Building Bazley's bound for ¹A₁, ³B₂ and ³A₁ in two electrons on three charges 3/4 (isosceles triangle with apex angle 90°, R = 2 bohr)

Two electrons move in the continuum around fixed point charges: X(1) and X(3) are each a distance R from X(2), at an angle of 90°, where R = 2. In atomic units Ĥ = h₁ + h₂ + 1/r₁₂, with h = −∇²/2 − (3/4)/r_X(1) − (3/4)/r_X(2) − (3/4)/r_X(3). Energies omit the Coulomb energy among the centres, 2·(9/16)/2 + (9/16)/2.828 ≈ 0.761. The point group is C2v, with X(1) at (0, 1.41, −0.47), X(2) at (0, 0, 0.94) and X(3) at (0, −1.41, −0.47). In each of the sectors ¹A₁ (totally symmetric), ³B₂ (transforming like y) and ³A₁, the levels are E₀ ≤ E₁ ≤ …, with each multiplet counted once. Which configurations carry the lower bound on E₀?

Bounds are rounded outwards (lower ones down, upper ones up). Gaps and percentages come from the printed numbers.

The states of h below −0.118 are counted by the eigenvalues above 1 of its Birman–Schwinger kernel. Expanding that in 1518 Sturmians, with a bound on the rest, shows that eigenvalue number 31 is at most 0.957, so there are only 30: 13×a₁ + 7×b₂ + 7×b₁ + 3×a₂. Gaussian orbitals |i⟩ approximate those, and 5×a₁ + 2×b₂ + a₂ + 2×b₁ more, marked °, allow for correlation. Bounds on their residuals prove h ≥ Σ eᵢ|i⟩⟨i| − 0.118(1 − P), where P projects on all 40. These are the main ones used below, with their radius about the centre of charge, their mean inverse distance from each kind of centre (which shows where they sit) and their e:

orbital | √⟨r²⟩ | ⟨1/r_X(1)⟩ | ⟨1/r_X(2)⟩ | e
1a₁ | 1.73 | 0.62 | 0.79 | −1.0763
1b₂ | 2.47 | 0.64 | 0.45 | −0.6901
2a₁ | 2.71 | 0.44 | 0.59 | −0.5809
3a₁ | 4.5 | 0.28 | 0.33 | −0.3988
4a₁ | 4.6 | 0.30 | 0.27 | −0.3098
2b₂ | 5.0 | 0.27 | 0.26 | −0.2980
3b₂ | 5.8 | 0.24 | 0.22 | −0.2797
5a₁ | 5.4 | 0.22 | 0.24 | −0.2665
7a₁ | 8.7 | 0.16 | 0.17 | −0.2049
13a₁ | 14 | 0.10 | 0.11 | −0.1251
9b₂° | 5.2 | 0.54 | 0.42 | −0.0304
17a₁° | 6.2 | 0.39 | 0.50 | 0.0066

Without repulsion a configuration has its bare energy, the sum of its e. A state with an electron outside P is only known to lie above −1.0763 − 0.118 = −1.1943, a ceiling on every bound from these orbitals. Bazley's projection restores part of the repulsion: by Cauchy–Schwarz, 1/r₁₂ is at least the operator that is (Q r₁₂ Q)⁻¹ on a set Q of configurations and 0 elsewhere, so that replacement lowers every level. A bound is set either by an eigenvalue of the matrix inside Q or by something left outside. Q starts from the lowest configuration. Each later step adds the lowest one outside if that holds the bound down, and otherwise the one that gains most at that step. The first few give a certificate: with their bare energies D on a diagonal and a rounded matrix M ≥ Q r₁₂ Q, completing squares in D + M⁻¹ − x leaves as many negative ones as there are eigenvalues below x. That is done with the exact M⁻¹ and shown rounded, without terms under 0.0005, and rounding M and x can leave it a little below the table's row for the same configurations. The conclusions use each table's last row, and not these short certificates.

¹A₁ has 18·19/2 (a₁⊗a₁) + 9·10/2 (b₂⊗b₂) + 9·10/2 (b₁⊗b₁) + 4·5/2 (a₂⊗a₂) = 271 configurations. From above, 256 correlated Gaussians give −1.6478, which leaves 0.5048 to recover from bare (1a₁)².

added to Q | its bare energy | bound set by | E₀ ≥ | recovered
(1a₁)² | −1.0763 − 1.0763 = −2.1526 | Q's matrix | −1.7021 | 89.2%
1a₁ 3a₁ | −1.0763 − 0.3988 = −1.4751 | Q's matrix | −1.6945 | 90.7%
(1b₂)² | −0.6901 − 0.6901 = −1.3802 | Q's matrix | −1.6889 | 91.9%
(2a₁)² | −0.5809 − 0.5809 = −1.1618 | Q's matrix | −1.6850 | 92.6%
1a₁ 17a₁° | −1.0763 + 0.0066 = −1.0697 | Q's matrix | −1.6814 | 93.3%
1a₁ 7a₁ | −1.0763 − 0.2049 = −1.2812 | Q's matrix | −1.6789 | 93.8%
1a₁ 13a₁ | −1.0763 − 0.1251 = −1.2014 | Q's matrix | −1.6766 | 94.3%
all 271 |  | Q's matrix | −1.6612 | 97.3%

For the first three, with x = −1.692:

rows of M | rows of M⁻¹, to four decimals | diagonal of D + M⁻¹ − x
2.23  −0.58  −0.44 | 0.4752  0.0575  0.0600 | 0.0146
−0.58  4.41  0.37 | 0.0575  0.2360  −0.0198 | 0.4529
−0.44  0.37  3.13 | 0.0600  −0.0198  0.3303 | 0.6421

The quadratic form is about 0.642(v₃ + 0.093v₁ − 0.031v₂)² + 0.452(v₂ + 0.131v₁)² + 0.0012v₁². Outside Q nothing is below 1a₁ 2a₁ at −1.6572, so E₀ ≥ −1.692, against the table's −1.6889.

³B₂ has 18·9 (a₁⊗b₂) + 9·4 (b₁⊗a₂) = 198 configurations. From above, 256 correlated Gaussians give −1.4306, which leaves 0.3358 to recover from bare 1a₁ 1b₂.

added to Q | its bare energy | bound set by | E₀ ≥ | recovered
1a₁ 1b₂ | −1.0763 − 0.6901 = −1.7664 | Q's matrix | −1.4550 | 92.7%
1b₂ 3a₁ | −0.6901 − 0.3988 = −1.0889 | Q's matrix | −1.4504 | 94.1%
1a₁ 9b₂° | −1.0763 − 0.0304 = −1.1067 | Q's matrix | −1.4491 | 94.5%
1a₁ 3b₂ | −1.0763 − 0.2797 = −1.3560 | Q's matrix | −1.4477 | 94.9%
1b₂ 17a₁° | −0.6901 + 0.0066 = −0.6835 | Q's matrix | −1.4465 | 95.3%
1b₂ 7a₁ | −0.6901 − 0.2049 = −0.8950 | Q's matrix | −1.4453 | 95.6%
1b₂ 4a₁ | −0.6901 − 0.3098 = −0.9999 | Q's matrix | −1.4443 | 95.9%
all 198 |  | Q's matrix | −1.4351 | 98.7%

For the first three, with x = −1.451:

rows of M | rows of M⁻¹, to four decimals | diagonal of D + M⁻¹ − x
3.22  −0.60  −0.32 | 0.3199  0.0379  0.0227 | 0.0045
−0.60  5.00  0.10 | 0.0379  0.2046  −0.0019 | 0.5667
−0.32  0.10  4.34 | 0.0227  −0.0019  0.2321 | 0.5764

The quadratic form is about 0.576(v₃ + 0.039v₁ − 0.003v₂)² + 0.567(v₂ + 0.067v₁)² + 0.0010v₁². Outside Q nothing is below 1a₁ 2b₂ at −1.3743, so E₀ ≥ −1.451, against the table's −1.4491.

³A₁ has 18·17/2 (a₁⊗a₁) + 9·8/2 (b₂⊗b₂) + 9·8/2 (b₁⊗b₁) + 4·3/2 (a₂⊗a₂) = 231 configurations. From above, 256 correlated Gaussians give −1.3311, which leaves 0.3261 to recover from bare 1a₁ 2a₁.

added to Q | its bare energy | bound set by | E₀ ≥ | recovered
1a₁ 2a₁ | −1.0763 − 0.5809 = −1.6572 | 1a₁ 3a₁ | −1.4751 | 55.8%
1a₁ 3a₁ | −1.0763 − 0.3988 = −1.4751 | 1a₁ 4a₁ | −1.3861 | 83.1%
1a₁ 4a₁ | −1.0763 − 0.3098 = −1.3861 | Q's matrix | −1.3513 | 93.8%
2a₁ 3a₁ | −0.5809 − 0.3988 = −0.9797 | Q's matrix | −1.3478 | 94.9%
2a₁ 17a₁° | −0.5809 + 0.0066 = −0.5743 | Q's matrix | −1.3467 | 95.2%
2a₁ 7a₁ | −0.5809 − 0.2049 = −0.7858 | Q's matrix | −1.3458 | 95.5%
2a₁ 13a₁ | −0.5809 − 0.1251 = −0.7060 | Q's matrix | −1.3451 | 95.7%
all 231 |  | Q's matrix | −1.3350 | 98.8%

For the first four, with x = −1.35:

rows of M | rows of M⁻¹, to four decimals | diagonal of D + M⁻¹ − x
3.28  −0.04  −0.25  −0.55 | 0.3118  0.0034  0.0161  0.0334 | 0.0046
−0.04  4.53  0.15  −0.16 | 0.0034  0.2213  −0.0071  0.0074 | 0.0962
−0.25  0.15  4.62  0.09 | 0.0161  −0.0071  0.2176  −0.0023 | 0.1815
−0.55  −0.16  0.09  5.10 | 0.0334  0.0074  −0.0023  0.2000 | 0.5703

The quadratic form is about 0.570(v₄ + 0.059v₁ + 0.013v₂ − 0.004v₃)² + 0.181(v₃ + 0.090v₁ − 0.039v₂)² + 0.0958(v₂ + 0.038v₁)² + 0.0010v₁². Outside Q nothing is below 1a₁ 5a₁ at −1.3428, so E₀ ≥ −1.35, against the table's −1.3478.

Taking out of the full Q every configuration with an orbital of one symmetry lowers the bounds by:

orbitals | ¹A₁ | ³B₂ | ³A₁
a₁ | 0.4914 (to bare (1a₁)²) | 0.3313 (to bare 1a₁ 1b₂) | 0.3222 (to bare 1a₁ 2a₁)
b₂ | 0.0095 | 0.3313 (to bare 1a₁ 1b₂) | 0.0026
b₁ | 0.0052 | 0.0012 | 0.0014
a₂ | 0.0003 | 0.0012 | under 0.0001

The full bounds took 13 s. In the vector that attains each (uncertified), the slack comes from the projected repulsion and from replacing h by e. Those two parts reach from the unrounded bound up to that vector's own true energy, and so need not add up to the gap to the Gaussians' upper bound. That gap is also given relative to the ionization energy (the ion's ground energy, from a separate trial function, less this level's upper bound: −1.075 + 1.647 = 0.572 for ¹A₁, −1.075 + 1.430 = 0.355 for ³B₂, −1.075 + 1.331 = 0.256 for ³A₁).

sector | leading weights | true − projected repulsion | ⟨h₁ + h₂⟩ − bare | gap
¹A₁ | (1a₁)² 0.930, 1a₁ 3a₁ 0.032, (1b₂)² 0.014 | 0.4512 − 0.4371 = 0.0141 | 0.0028 | 0.0134 (2.3%)
³B₂ | 1a₁ 1b₂ 0.963, 1a₁ 3b₂ 0.013, 1b₂ 3a₁ 0.0073 | 0.3132 − 0.3106 = 0.0026 | 0.0028 | 0.0045 (1.3%)
³A₁ | 1a₁ 2a₁ 0.925, 1a₁ 6a₁ 0.039, 1a₁ 4a₁ 0.010 | 0.2953 − 0.2928 = 0.0025 | 0.0024 | 0.0039 (1.5%)